Model of an ion on its first red and second blue sidebands: bounds on ⟨a†a⟩

A doublet (σz = ±1, σ₊ = σ₋† = |↑⟩⟨↓|) couples to an untruncated oscillator a. In units of a's quantum,
H = a†a + 0.5σz + 0.8(aσ₊ + a†σ₋) + 0.3(a†²σ₊ + a²σ₋).
Enclose ⟨a†a⟩ in the lowest of the states that H connects to |0,↓⟩ (no quanta).

Bounds are rounded outwards (lower ones down, upper ones up), and pivots are rounded down. Widths come from the printed numbers.

aσ₊ annihilates |0,↓⟩, and a†²σ₊ and a†σ₋ alternately generate |0,↓⟩, |2,↑⟩, |3,↓⟩, |5,↑⟩, |6,↓⟩, …. In this chain d(n) = ⟨n|H|n⟩ and β(n) = ⟨n−1|H|n⟩², counting sites from 0.
|3j,↓⟩: d(2j) = 3j − 0.5, β(2j) = 0.64(3j).
|3j+2,↑⟩: d(2j+1) = (3j+2) + 0.5 = 3j + 2.5, β(2j+1) = 0.09(3j+2)(3j+1).
Thus d = −0.5, 2.5, 2.5, 5.5, 5.5, 8.5, 8.5, 11.5, … and β = 0, 0.18, 1.92, 1.8, 3.84, 5.04, 5.76, 9.9, ….

The lowest state is a trial state for H + εa†a, whose lowest level therefore obeys E(ε) ≤ E(0) + ε⟨a†a⟩. So E(0) is needed from above, and E(±ε) from below. The state ψ = (100, −18, 9, −2, 1) has Σψ² = 10410 and Σdψ² = −5000 + 810 + 202.5 + 22 + 5.5 = −3960, and the links subtract 2(1800√0.18 + 162√1.92 + 18√1.8 + 2√3.84) ≥ 2032.4, so ⟨H⟩ ≤ (−3960 − 2032.4)/10410 ≤ −0.5756. Its own value of a†a, (648 + 243 + 20 + 6)/10410 ≈ 0.0881, is no bound.

For ε = 0.05, d(2j) = 3.15j − 0.5 and d(2j+1) = 3.15j + 2.6. For any weight q > 0, a link can lower the energy by at most qψ(n)² + (β/q)ψ(n−1)², by a completed square. So H ≥ diag R, with R(n) = d(n) − q(n) − β(n+1)/q(n+1) and q(0) = 0. The weights q(2j) = 0.625(3j) and q(2j+1) = 0.625(3j+2) give
R(2j) = 3.15j − 0.5 − 0.625(3j) − 0.144(3j+1) = 0.843j − 0.644,
R(2j+1) = 3.15j + 2.6 − 0.625(3j+2) − 1.024 = 1.275j + 0.326.
Beyond site 4, R(n) ≥ R(6) = 1.885 ≥ x = −0.5719, so there the pivots of H − x, eliminated inwards by p(n) = d(n) − x − β(n+1)/p(n+1), are at least q(n). From q(5) = 5, rounding down:
p(4): 6.3719 − 5.04/5 → 5.3639
p(3): 6.3219 − 3.84/5.3639 → 5.606
p(2): 3.2219 − 1.8/5.606 → 2.9008
p(1): 3.1719 − 1.92/2.9008 → 2.51
p(0): 0.0719 − 0.18/2.51 → 0.0001
All are positive, so E(0.05) ≥ −0.5719.

For ε = −0.05, d(2j) = 2.85j − 0.5 and d(2j+1) = 2.85j + 2.4. The same q gives R(2j) = 0.543j − 0.644 and R(2j+1) = 0.975j + 0.126. Beyond site 4, R(n) ≥ R(6) = 0.985 ≥ x = −0.5807, and from q(5) = 5:
p(4): 5.7807 − 5.04/5 → 4.7727
p(3): 5.8307 − 3.84/4.7727 → 5.0261
p(2): 2.9307 − 1.8/5.0261 → 2.5725
p(1): 2.9807 − 1.92/2.5725 → 2.2343
p(0): 0.0807 − 0.18/2.2343 → 0.0001
So E(−0.05) ≥ −0.5807.

Hence ⟨a†a⟩ ≥ (−0.5719 + 0.5756)/0.05 = 0.074 and ⟨a†a⟩ ≤ (−0.5756 + 0.5807)/0.05 = 0.102. With more digits in the energies, and ⟨a†a⟩ ≈ 0.0877 as the scale:
last site kept | ε | lower | upper | width/⟨a†a⟩
2 | ±0.1 | 0.03 | 0.16 | 1.5
2 | ±0.01 | −0.35 | 0.54 | 10
2 | ±0.001 | −4.31 | 4.50 | 100
4 | ±0.1 | 0.075 | 0.105 | 0.34
4 | ±0.01 | 0.080 | 0.096 | 0.18
4 | ±0.001 | 0.02 | 0.15 | 1.5
9 | ±0.1 | 0.076 | 0.104 | 0.32
9 | ±0.01 | 0.0863 | 0.0891 | 0.032
9 | ±0.001 | 0.08754 | 0.08782 | 0.0032

The curvature −E″(0) ≈ 0.26 adds about 0.26|ε| to the width at small ε, while errors in the energies are divided by |ε|. From the row with last site 9 and ε = ±0.001, 0.08754 ≤ ⟨a†a⟩ ≤ 0.08782.